BH₃⁷⁺ as a chain with a short middle bond: a lower bound from the local energy of a combination of Slater functions

An electron moves around these fixed nuclei, with positions (x, y, z) in bohr:
  1: charge 5 at (0, 0, −0.02)
  2: charge 1 at (0, 0, 0.448)
  3: charge 1 at (0, 0, 0.808)
  4: charge 1 at (0, 0, 1.276)
E is the ground-state energy. In atomic units, without the constant repulsion between the nuclei, H = −∇²/2 + V, where V is the sum over the nuclei of −(charge)/(distance from the nucleus). Write Δ for ∇².
A variational calculation with many Gaussians gives E ≈ −16.685 (computed). The task is to prove a lower bound without a basis set.

Terms that are alike share a coefficient, and are written as sums:
  Σ is over all the nuclei
  Σ_A is over nucleus 1
  Σ_C is over nucleus 3
  Σ_K is over the pair (2, 3), 0.36 apart
  Σ_L is over the pair (1, 2), 0.47 apart
  Σ_M is over the pair (3, 4), 0.47 apart
Inside a sum, a is the electron's distance from the first nucleus and b from the second. So |∇a| = 1 and Δa = 2/a, and c = ∇a·∇b is the cosine of the angle between the directions to the two nuclei. Also r² = x² + y² + z².

For a positive function P, which may have cusps but no kink across a surface, the local energy of φ = P is
  W = Hφ/φ = V − ΔP/(2P).
For any state ψ, integration by parts gives ⟨ψ|H − W|ψ⟩ = ∫|∇ψ − ψ∇φ/φ|²/2 ≥ 0, so E ≥ inf W (Barta's inequality). If P is a linear combination of fixed functions, W ≥ a given bound is one linear constraint on the coefficients for each point, so the best bound comes from linear programs, and needs no integrals. Only a few constraints are active. Adding a multiple of f to P changes W at the rate ((V − W)f − Δf/2)/P. The sum of these rates, weighted by the active constraints' Lagrange multipliers, is the rate at which the best bound starts to change, so it gives the coefficient's sign. The exception is an f that outgrows P far away, as a negative coefficient would then make P negative. Limits are for ε → 0⁺. Where W diverges, the constraint is that its leading coefficient is not negative, and the rates are those of that coefficient. The rates use the printed coefficients. Multipliers and optimized values are only computed. The multipliers add up to 1, apart from those where W diverges, and negligible ones are left out. “Proved” means that P > 0 and W ≥ the bound were verified for all configurations by interval arithmetic on boxes, with 1/r as a coordinate far away, and with each pole bounded through its coefficient. Proved bounds are rounded down, and the gaps and their percentages come from the bounds and E as printed.

Far away, W tends to −k²/2 if P falls off as exp(−kr), so the bound can only approach E if k ≤ √(−2E) ≈ 5.78. Start with equal orbitals on all the nuclei, P = Σ(exp(−5a)). At a nucleus, W has a pole with coefficient 5/P minus the charge. For one nucleus of each kind:
  nucleus 1: P ≈ 1.114, coefficient −0.512
  nucleus 2: P ≈ 1.278, coefficient 2.912
  nucleus 3: P ≈ 1.278, coefficient 2.912
  nucleus 4: P ≈ 1.114, coefficient 3.488
A negative pole leaves W unbounded below, so this gives no bound.

Each new term comes from a scan of simple ones, with exponents and constants sized from the variational calculation. Every candidate in turn is added, with all the coefficients roughly optimized, and is set aside if that fails or makes them very large. One of the rest is picked by how close its bound comes to the computed E, with a penalty for a long formula. The other candidates shown are sampled afterwards, favouring those that gain, but leaving out any that beat it or nearly tie. Pairs of the candidates shown are tried too, though some may be skipped. A pair is kept only if it looks clearly better than those tried that include the term picked and have no tiny coefficient. The search also tries dropping a term that it added earlier. These tries are reported only when they are adopted.

Round 1. About 120 candidates are tried for a term βf, including these:
  f = Σ_L(ab exp(−5a − 5b)), Δf = Σ_L((2a/b + 2b/a − 10a(2 + c) − 10b(2 + c) + 2c + 50ab(1 + c)) exp(−5a − 5b)).
  f = Σ_A(exp(−5a)/(1 + a)), Δf = Σ_A((−10/(a(1 + a)) + 25/(1 + a) − 2/(a(1 + a)²) + 10/(1 + a)² + 2/(1 + a)³) exp(−5a)).
  f = exp(−5√(0.2 + r²)), Δf = (25r²/(0.2 + r²) + 5r²/((0.2 + r²)√(0.2 + r²)) − 15/√(0.2 + r²)) exp(−5√(0.2 + r²)).
  f = Σ_M((a − b) exp(−5a)), Δf = Σ_M((2/a − 2/b − 20 + 10b/a + 25a − 25b + 10c) exp(−5a)).
  f = Σ_K((a + b) exp(−2.5a − 2.5b)), Δf = Σ_K((2/a − 5(a + b)/a + 2/b − 5(a + b)/b − 10(1 + c) + 12.5(1 + c)(a + b)) exp(−2.5a − 2.5b)). It outgrows P far away, so β ≥ 0.
With all the coefficients optimized again:
  f | best β | bound
  Σ_L(ab exp(−5a − 5b)) | −13 | −25
  Σ_A(exp(−5a)/(1 + a)) | 4.8 | −21
  exp(−5√(0.2 + r²)) | −1.2 | −24
  Σ_M((a − b) exp(−5a)) | no bound
  Σ_K((a + b) exp(−2.5a − 2.5b)) | no bound
Keep Σ_A(exp(−5a)/(1 + a)), so that P = Σ(exp(−5a)) + β Σ_A(exp(−5a)/(1 + a)).
With β = 5, E ≥ −20.6 is proved, which leaves a gap of 3.9 to the computed E.
At the optimum, the active constraint is:
  (1) (0, 0, 0.21), 0.23 from nucleus 1: multiplier 1

Round 2. About 120 candidates are tried for a term γf, including these:
  f = Σ_L((b − a) exp(−5b)), Δf = Σ_L((−2/a + 2/b − 20 + 10a/b − 25a + 25b + 10c) exp(−5b)).
  f = Σ_K((a + b)² exp(−2.5a − 2.5b)), Δf = Σ_K((4(a + b)/a − 5(a + b)²/a + 4(a + b)/b − 5(a + b)²/b + 4(1 + c) − 20(1 + c)(a + b) + 12.5(1 + c)(a + b)²) exp(−2.5a − 2.5b)). It outgrows P far away, so γ ≥ 0.
  f = Σ_L(exp(−5a)/(1 + b)), Δf = Σ_L((−10/(a(1 + b)) + 25/(1 + b) − 2/(b(1 + b)²) + 10c/(1 + b)² + 2/(1 + b)³) exp(−5a)).
  f = Σ_M(a exp(−5b)), Δf = Σ_M((2/a − 10a/b + 25a − 10c) exp(−5b)). It outgrows P far away, so γ ≥ 0.
  f = Σ_L(exp(−5a)/(0.3 + b)), Δf = Σ_L((−10/(a(0.3 + b)) + 25/(0.3 + b) − 2/(b(0.3 + b)²) + 10c/(0.3 + b)² + 2/(0.3 + b)³) exp(−5a)).
  f = Σ_L(a exp(−5b)), Δf = Σ_L((2/a − 10a/b + 25a − 10c) exp(−5b)). It outgrows P far away, so γ ≥ 0.
With all the coefficients optimized again:
  f | rate at (1) | best γ | bound
  Σ_L((b − a) exp(−5b)) | 1.6 | 1.2 | −18.7
  Σ_K((a + b)² exp(−2.5a − 2.5b)) | −0.072 | no gain (meaning under about 1% of what is left to gain)
  Σ_L(exp(−5a)/(1 + b)) | 1.0 | 6.5 | −17.8
  Σ_M(a exp(−5b)) | −0.015 | no gain
  Σ_L(exp(−5a)/(0.3 + b)) | 4.5 | 1.4 | −18.5
  Σ_L(a exp(−5b)) | −1.4 | no gain
Keep Σ_L(exp(−5a)/(1 + b)), so that P = Σ(exp(−5a)) + β Σ_A(exp(−5a)/(1 + a)) + γ Σ_L(exp(−5a)/(1 + b)).
With γ = 6 and β = 1.2, E ≥ −17.79 is proved, which leaves a gap of 1.1.
At the optimum, the active constraints are:
  (1) (0.37, 0, 0.23), 0.43 from nucleus 2: multiplier 0.75
  (2) (0, 0, −0.15), 0.13 from nucleus 1: multiplier 0.25

Round 3. So far k = 5. Try other values in P = Σ(exp(−ka)) + β Σ_A(exp(−ka)/(1 + a)) + γ Σ_L(exp(−ka)/(1 + b)), optimizing the coefficients for each:
  k = 4.1: set aside (meaning that the optimization failed, or made a coefficient far larger)
  k = 4.6: set aside
  k = 5: −17.78
  k = 5.4: −18.64
  k = 5.7: −19.53
So k stays at 5.

Round 4. About 120 candidates are tried for a term δf, including these:
  f = Σ_L(exp(−4a − b)), Δf = Σ_L((−8/a − 2/b + 17 + 8c) exp(−4a − b)).
  f = Σ_L((a + b)² exp(−2.5a − 2.5b)), Δf = Σ_L((4(a + b)/a − 5(a + b)²/a + 4(a + b)/b − 5(a + b)²/b + 4(1 + c) − 20(1 + c)(a + b) + 12.5(1 + c)(a + b)²) exp(−2.5a − 2.5b)). It outgrows P far away, so δ ≥ 0.
  f = Σ_L((a + b) exp(−2.5a − 2.5b)), Δf = Σ_L((2/a − 5(a + b)/a + 2/b − 5(a + b)/b − 10(1 + c) + 12.5(1 + c)(a + b)) exp(−2.5a − 2.5b)). It outgrows P far away, so δ ≥ 0.
  f = Σ_K((a + b) exp(−2.5a − 2.5b)). It outgrows P far away, so δ ≥ 0.
  f = r² exp(−5√(0.05 + r²)), Δf = (6 + 25r⁴/(0.05 + r²) + 5r⁴/((0.05 + r²)√(0.05 + r²)) − 35r²/√(0.05 + r²)) exp(−5√(0.05 + r²)). It outgrows P far away, so δ ≥ 0.
With all the coefficients optimized again:
  f | rates at (1), (2) | weighted sum | best δ | bound
  Σ_L(exp(−4a − b)) | 0.40, −0.44 | 0.19 | 22 | −17.25
  Σ_L((a + b)² exp(−2.5a − 2.5b)) | 0.70, −0.53 | 0.39 | 1.0 | −17.68
  Σ_L((a + b) exp(−2.5a − 2.5b)) | 0.90, −0.47 | 0.56 | 5.8 | −17.42
  Σ_K((a + b) exp(−2.5a − 2.5b)) | 0.40, −0.26 | 0.24 | 3.1 | −17.65
  r² exp(−5√(0.05 + r²)) | 0.16, −0.19 | 0.073 | 2.0 | −17.74
Keep Σ_L(exp(−4a − b)), so that P = Σ(exp(−5a)) + β Σ_A(exp(−5a)/(1 + a)) + γ Σ_L(exp(−5a)/(1 + b)) + δ Σ_L(exp(−4a − b)).
With δ = 20, γ = −11 and β = 24, E ≥ −17.26 is proved, which leaves a gap of 0.58.
At the optimum, the active constraints are:
  (1) (0, 0, −0.23), 0.21 from nucleus 1: multiplier 0.78
  (2) (0.11, 0, 0.22), 0.25 from nucleus 2: multiplier 0.2
  (3) (0.2, 0, 0.58), 0.24 from nucleus 2: multiplier 0.02

Round 5. About 120 candidates are tried for a term ηf, including these:
  f = Σ_M(a² exp(−5b)), Δf = Σ_M((6 − 10a²/b + 25a² − 20ac) exp(−5b)). It outgrows P far away, so η ≥ 0.
  f = Σ_C(a² exp(−5a)), Δf = Σ_C((6 − 30a + 25a²) exp(−5a)). It outgrows P far away, so η ≥ 0.
  f = Σ_A(exp(−15a)), Δf = Σ_A((225 − 30/a) exp(−15a)).
  f = z exp(−5√(0.05 + r²))/(0.05 + r²), Δf = (−25z/((0.05 + r²)√(0.05 + r²)) − 10z/(0.05 + r²)² + 25r²z/(0.05 + r²)² + 25r²z/((0.05 + r²)²√(0.05 + r²)) + 8r²z/(0.05 + r²)³) exp(−5√(0.05 + r²)).
  f = Σ_A(exp(−10a)), Δf = Σ_A((100 − 20/a) exp(−10a)).
With all the coefficients optimized again:
  f | rates at (1), (2), (3) | weighted sum | best η | bound
  Σ_M(a² exp(−5b)) | −0.00074, −0.0016, −0.0094 | −0.0011 | no gain
  Σ_C(a² exp(−5a)) | −0.0067, −0.0084, 0.046 | −0.0060 | no gain
  Σ_A(exp(−15a)) | −0.23, −0.14, −0.0032 | −0.21 | −1.0 | −17.04
  z exp(−5√(0.05 + r²))/(0.05 + r²) | −1.5, 1.2, −0.12 | −0.93 | −0.32 | −17.10
  Σ_A(exp(−10a)) | −0.16, −0.17, −0.029 | −0.16 | −1.9 | −16.96
Keep Σ_A(exp(−10a)), so that P = Σ(exp(−5a)) + β Σ_A(exp(−5a)/(1 + a)) + γ Σ_L(exp(−5a)/(1 + b)) + δ Σ_L(exp(−4a − b)) + η Σ_A(exp(−10a)).
With η = −2, δ = 18, γ = −10.6 and β = 21.9, E ≥ −16.97 is proved, which leaves a gap of 0.29.
At the optimum, the active constraints are:
  (1) (0.15, 0, 0.25), 0.25 from nucleus 2: multiplier 0.46
  (2) (0, 0, −0.13), 0.11 from nucleus 1: multiplier 0.43
  (3) (0.26, 0, 0.53), 0.27 from nucleus 2: multiplier 0.11

Round 6. About 120 candidates are tried for a term ζf, including these:
  f = Σ_L(ab exp(−5a − 5b)).
  f = Σ_L(exp(−a − 4b)), Δf = Σ_L((−2/a − 8/b + 17 + 8c) exp(−a − 4b)).
  f = Σ_K(exp(−5b)/(0.3 + a)), Δf = Σ_K((−10/(b(0.3 + a)) + 25/(0.3 + a) − 2/(a(0.3 + a)²) + 10c/(0.3 + a)² + 2/(0.3 + a)³) exp(−5b)).
  f = Σ_K(exp(−5b)/(1 + a)), Δf = Σ_K((−10/(b(1 + a)) + 25/(1 + a) − 2/(a(1 + a)²) + 10c/(1 + a)² + 2/(1 + a)³) exp(−5b)).
With all the coefficients optimized again:
  f | rates at (1), (2), (3) | weighted sum | best ζ | bound
  Σ_L(ab exp(−5a − 5b)) | 0.012, −0.0031, 0.011 | 0.0054 | 44 | −16.850
  Σ_L(exp(−a − 4b)) | 0.28, −0.18, 0.60 | 0.12 | 0.88 | −16.924
  Σ_K(exp(−5b)/(0.3 + a)) | −0.23, −0.033, 0.19 | −0.099 | −0.099 | −16.957
  Σ_K(exp(−5b)/(1 + a)) | −0.077, −0.017, 0.15 | −0.026 | −0.30 | −16.959
Keep Σ_L(ab exp(−5a − 5b)), so that P = Σ(exp(−5a)) + β Σ_A(exp(−5a)/(1 + a)) + γ Σ_L(exp(−5a)/(1 + b)) + δ Σ_L(exp(−4a − b)) + η Σ_A(exp(−10a)) + ζ Σ_L(ab exp(−5a − 5b)).
With ζ = 40, η = −1.7, δ = 12, γ = −4.5 and β = 18.4, E ≥ −16.854 is proved, which leaves a gap of 0.17.

So far, P = Σ(exp(−5a)) + 18.4 Σ_A(exp(−5a)/(1 + a)) − 4.5 Σ_L(exp(−5a)/(1 + b)) + 12 Σ_L(exp(−4a − b)) − 1.7 Σ_A(exp(−10a)) + 40 Σ_L(ab exp(−5a − 5b))
gives E ≥ −16.854. The gap is 1.0% of the binding energy, −E.

The search went further. Those steps are left out, as each gained little or was not proved, but they did lead to a better bound. The best one proved is E ≥ −16.827, which leaves a gap of 0.14, and comes from
  P = Σ(exp(−5a)) + 20.15 Σ_A(exp(−5a)/(1 + a)) − 4.9 Σ_L(exp(−5a)/(1 + b)) + 13 Σ_L(exp(−4a − b)) − 1.9 Σ_A(exp(−10a)) + 43 Σ_L(ab exp(−5a − 5b)) − 0.9 Σ_M(exp(−5a − 2.5b)).